Is there a gap in a chain of 3 species with biased exchange?

Each site of an infinite chain has the states |0⟩, |1⟩, |2⟩, and H = Σhᵢ, where hᵢ acts on 2 consecutive sites as 3P₁ + P₂ + 2P₃ + P₄, with orthogonal projectors on
P₁: 2|01⟩ − 3|10⟩
P₂: |02⟩ − 2|20⟩
P₃: 2|12⟩ − 3|21⟩
P₄: the span of |11⟩, |22⟩
Bound Δ, the infimum of the positive spectrum over all finite defects and domain walls between zero-energy states.

All bounds are rounded outwards (lower ones down, upper ones up). The percentage width comes from the printed bounds, as does the percentage after “at least”, which is rounded down.

The moves conserve the counts N(1) and N(2). Up to period 3, the repeating pattern on which no term acts is 0.

Upper bounds. H maps a finite defect in such patterns only to other shapes and positions of it, and any positive level among these is at least Δ (z is the Bloch phase per step, tried at ±1). A search of hundreds of defects for low levels gave these examples:
- …000 1 000… only hops, in steps of 1. On it 13H = 39 − 18z − 18z⁻¹. At z = 1 this is 3/13.
- …000 2 000… only hops, in steps of 1. On it 5H = 5 − 2z − 2z⁻¹. At z = 1 this is 1/5.

On 3 sites, h₁+h₂ splits the strings on which it acts into connected classes:
001 010 100: [[12,−18,0], [−18,39,−18], [0,−18,27]]/13, eigenvalues 0, 21/13, 57/13
002 020 200: [[1,−2,0], [−2,5,−2], [0,−2,4]]/5, eigenvalues 0, 3/5, 7/5
011 101 110: [[25,−18,0], [−18,39,−18], [0,−18,40]]/13, characteristic polynomial 169x³ − 1352x² + 2887x − 1380, eigenvalues 0.671, 2.54, 4.79
012 021 102 120 201 210: [[100,−60,−90,0,0,0], [−60,103,0,0,−26,0], [−90,0,148,−26,0,0], [0,0,−26,92,0,−60], [0,−26,0,0,112,−90], [0,0,0,−60,−90,225]]/65, eigenvalues 0, 0.687, 1.26, 2.05, 3.53, …
022 202 220: [[6,−2,0], [−2,5,−2], [0,−2,9]]/5, eigenvalues 3/5, 7/5, 2
111 (and 1 more with this spectrum): 2
112 121 211 (and 1 more with this spectrum): [[21,−12,0], [−12,26,−12], [0,−12,31]]/13, characteristic polynomial (x − 2)(169x² − 676x + 363), eigenvalues (26 − √313)/13, 2, (26 + √313)/13

A short certificate, checked exactly, is M = {h₁,h₂} + ΣᵢΣ_P aᵢ(P) g(P) Pᵢ ≥ 0, where h = Σg(P) P:
projector | g | a₁, a₂ | g − Σa
P₁ | 3 | 1.7, 1.22 | 0.08
P₂ | 1 | 0.5, 0.42 | 0.08
P₃ | 2 | 0.95, 0.97 | 0.08
P₄ | 1 | 0.45, 0.47 | 0.08
The anticommutators have total weight 1 at distance 1, as in H², and farther terms commute and have products ≥ 0. So the translates of M add up to at most H² − 0.08H, and Δ ≥ 0.08.

Lower bounds. Let εₘ be the least nonzero level of m consecutive terms with open ends. Terms more than 1 apart commute, so their products are ≥ 0, and ‖h‖ ≤ 3. Squaring the block and adding its translates, as Knabe did, then gives Δ ≥ (mεₘ − 3)/(m − 1), which no length below makes positive. More flexibly, a semidefinite program makes Σᵢⱼhᵢhⱼ/(m − |i − j|) − γΣhᵢ/m + Y⊗1 − 1⊗Y ≥ 0 on the block, where Y acts on the excited states of m − 1 terms, within each class of strings that they connect. Over all translates Y cancels and only distant products are missing, so H² ≥ γH and Δ ≥ γ.
m | largest matrix | εₘ ≥ | in the class of | unknowns in Y | γ | seconds
2 | 6 | 3/5 | 002 | 5 | 0.157 | 0.03
3 | 12 | 0.4343 | 0002 | 47 | 0.199999 | 0.05
4 | 30 | 0.3527 | 00002 | – | not run | 0.01
5 | 90 | 0.3071 | 000002 | – | not run | 0.03
6 | 210 | 0.2792 | 0000002 | – | not run | 0.1

What mattered at m = 3. Each version of that inequality is limited by a worst block state (uncertified), whose products at distance 0, 1, … add up to about the best γ, in units of its energy. With Y = 0 it has 18, 43, 39% of its energy on successive terms, whereas Y forces equal shares.
version | % of its energy in the leading parts of h | products by distance | γ
Y = 0 | P₄: 65, P₁: 35 | 1.6928, −1.6813, 0.0015 | 0.0130
no products beyond distance 1 | P₂: 100 | 1.000, −0.800 | 0.199999
full | P₂: 100 | 1.000, −0.800, ≈0 | 0.199999

So 0.199999 ≤ Δ ≤ 1/5, a width of under 0.001% of the upper bound. The level ε₆ exceeds Δ by at least 39%.